⁴³Sc in the d3/2–f7/2 shell model with a surface delta force

⁴³Sc is modelled as five protons and six neutrons outside an inert ³²S core, in the finite basis of the orbits 0d3/2 and 0f7/2 at ε = 0 and 2.9 MeV. They interact only through the surface delta force −4πA δ(Ω₁₂), with all radial integrals set to 1 and A = 0.3 MeV for pairs of isospin 0 and 0.4 MeV for isospin 1. Bound the ground-state energy E, the lowest of 56,365 levels.

Bounds are rounded outwards (lower ones down, upper ones up). Gaps come from the printed numbers.

Diagonal elements of the interaction V, in MeV:
d3/2–d3/2, J = 0…3: −0.80, −0.36, −0.16, −0.36
d3/2–f7/2, J = 2…5: −1.03, −0.34, −0.23, −0.44 (T = 0) and 0, −0.15, 0, −0.48 (T = 1)
f7/2–f7/2, J = 0…7: −1.60, −0.63, −0.38, −0.30, −0.19, −0.28, −0.09, −0.49
Between J = 0 pairs in d3/2, f7/2, V ≈ [−0.80, −1.13; −1.13, −1.60].

Average over all determinants of protons (d3/2)⁴ (f7/2)¹, neutrons (d3/2)⁴ (f7/2)². Pair counts times means of the unrounded V, isospin 0 then 1, are 10·(−0.3600) + 18·(−0.2667) for d3/2–d3/2, 6·(−0.4500) + 18·(−0.2000) for d3/2–f7/2 and (9/8)·(−0.4000) + 1.875·(−0.2286) for f7/2–f7/2. With Σε = 8.7, this centroid gives E ≤ −6.87.

H is the sum over 55 pairs of V + (ε₁ + ε₂)/10, whose lowest eigenvalues, with their (J, T), are at least −2.047 (0⁺, 1), −0.739 (2⁻, 0), −0.647 (1⁺, 0) and −0.390 (3⁺, 0). So E ≥ 55·(−2.047) ≥ −112.59. By Sasaki's bound one pair state holds at most (11 − 1)/2 = 5 pairs, so filling the multiplets gives E ≥ 15·(−2.047) + 25·(−0.739) + 15·(−0.647) ≥ −58.89.

Minimizing ⟨H⟩ over two-body density matrices that obey necessary conditions gives a lower bound. Coupled to good angular momentum, the matrix has 24 entries, with ⟨T²⟩ ≥ 3/4. D, Q and G require ⟨O†O⟩ ≥ 0 for O = aa, a†a† and a†a, and T1 and T2 require ⟨O†O + OO†⟩ ≥ 0 for a†a†a† and a†a†a, in blocks labelled by the rank, parity and isospin of O. Where a row's optimum clearly violates a block not yet imposed, one is named.
conditions | blocks, largest size | E ≥ | gap | violated eigenvalue | time
D | 16, 2 | −112.57 | 3997% | G(1⁺, 0): −5.6 | 20 ms
DQ | 32, 2 | −111.57 | 3958% | G(1⁺, 0): −4.5 | 30 ms
DG | 40, 2 | −11.70 | 87% | Q(0⁺, 1): −0.11 | 40 ms
DQG | 56, 2 | −11.38 | 75% | T2(5/2⁻, 1/2): −0.051 | 60 ms
+T1 | 89, 7 | −11.25 | 70% | T2(9/2⁻, 1/2): −0.053 | 0.1 s
+T2 | 128, 20 | −10.71 | 49% | – | 0.2 s
From above, Hartree–Fock (90 ms) gives −7.71 and diagonalization in the better parity sector (28,188 states, 2 s) gives −9.45. So −10.71 ≤ E ≤ −9.45 MeV, with the lower bound from the +T2 row, whose own certificate isn't printed. Gaps to that upper bound are shares of 2.58 MeV, the trial state's gain below the centroid.

In the trial state, the DQG certificate's squares make up its gap of 1.93 MeV (G 90%, D 8%, Q 2%). Of its 24 G blocks, these matter most. Listed, from unrounded values, are the lowest eigenvalue at the DQ optimum, the MeV lost if the block is dropped, its squares' value in the trial state, and the main transitions in its leading square.
block | eigenvalue | loss | value | transitions
(1⁺, 0) | −4.50 | 1.4 | 0.20 | 94% d3/2→d3/2, 6% f7/2→f7/2
(2⁻, 1) | −1.09 | 0.87 | 0.25 | 94% f7/2→d3/2, 6% d3/2→f7/2
(3⁺, 0) | −4.50 | 0.84 | 0.22 | 65% f7/2→f7/2, 35% d3/2→d3/2
(4⁻, 0) | −4.21 | 0.66 | 0.05 | 99% f7/2→d3/2
(1⁺, 1) | −1.17 | 0.52 | 0.30 | 65% d3/2→d3/2, 35% f7/2→f7/2
(5⁺, 0) | −3.94 | 0.48 | 0.22 | 100% f7/2→f7/2
(2⁻, 0) | −4.21 | 0.47 | 0.05 | 95% f7/2→d3/2, 5% d3/2→f7/2
(5⁻, 0) | −4.21 | 0.37 | 0.13 | 89% f7/2→d3/2, 11% d3/2→f7/2

The orbits' occupations (uncertified), and the number of pairs in the fullest J = 0 isotriplet, with I the total spin:
optimum | d3/2 | f7/2 | pairs | ⟨I²⟩
DQ | 4.00 | 7.00 | 55.00 | −1127.3
DQG | 7.37 | 3.63 | 3.52 | 0.0
+T1 | 7.28 | 3.72 | 3.60 | 0.3
+T2 | 7.51 | 3.49 | 3.29 | 0.7
Hartree–Fock | 8.00 | 3.00 | 3.00 | 22.8
diagonalization | 7.65 | 3.35 | 3.10 | 15.8

With ⟨H⟩ ≤ −9.45 added, the last rung proves that the lowest state has, on average, 6.26 to 8.00 nucleons in d3/2 and 3.00 to 4.74 in f7/2.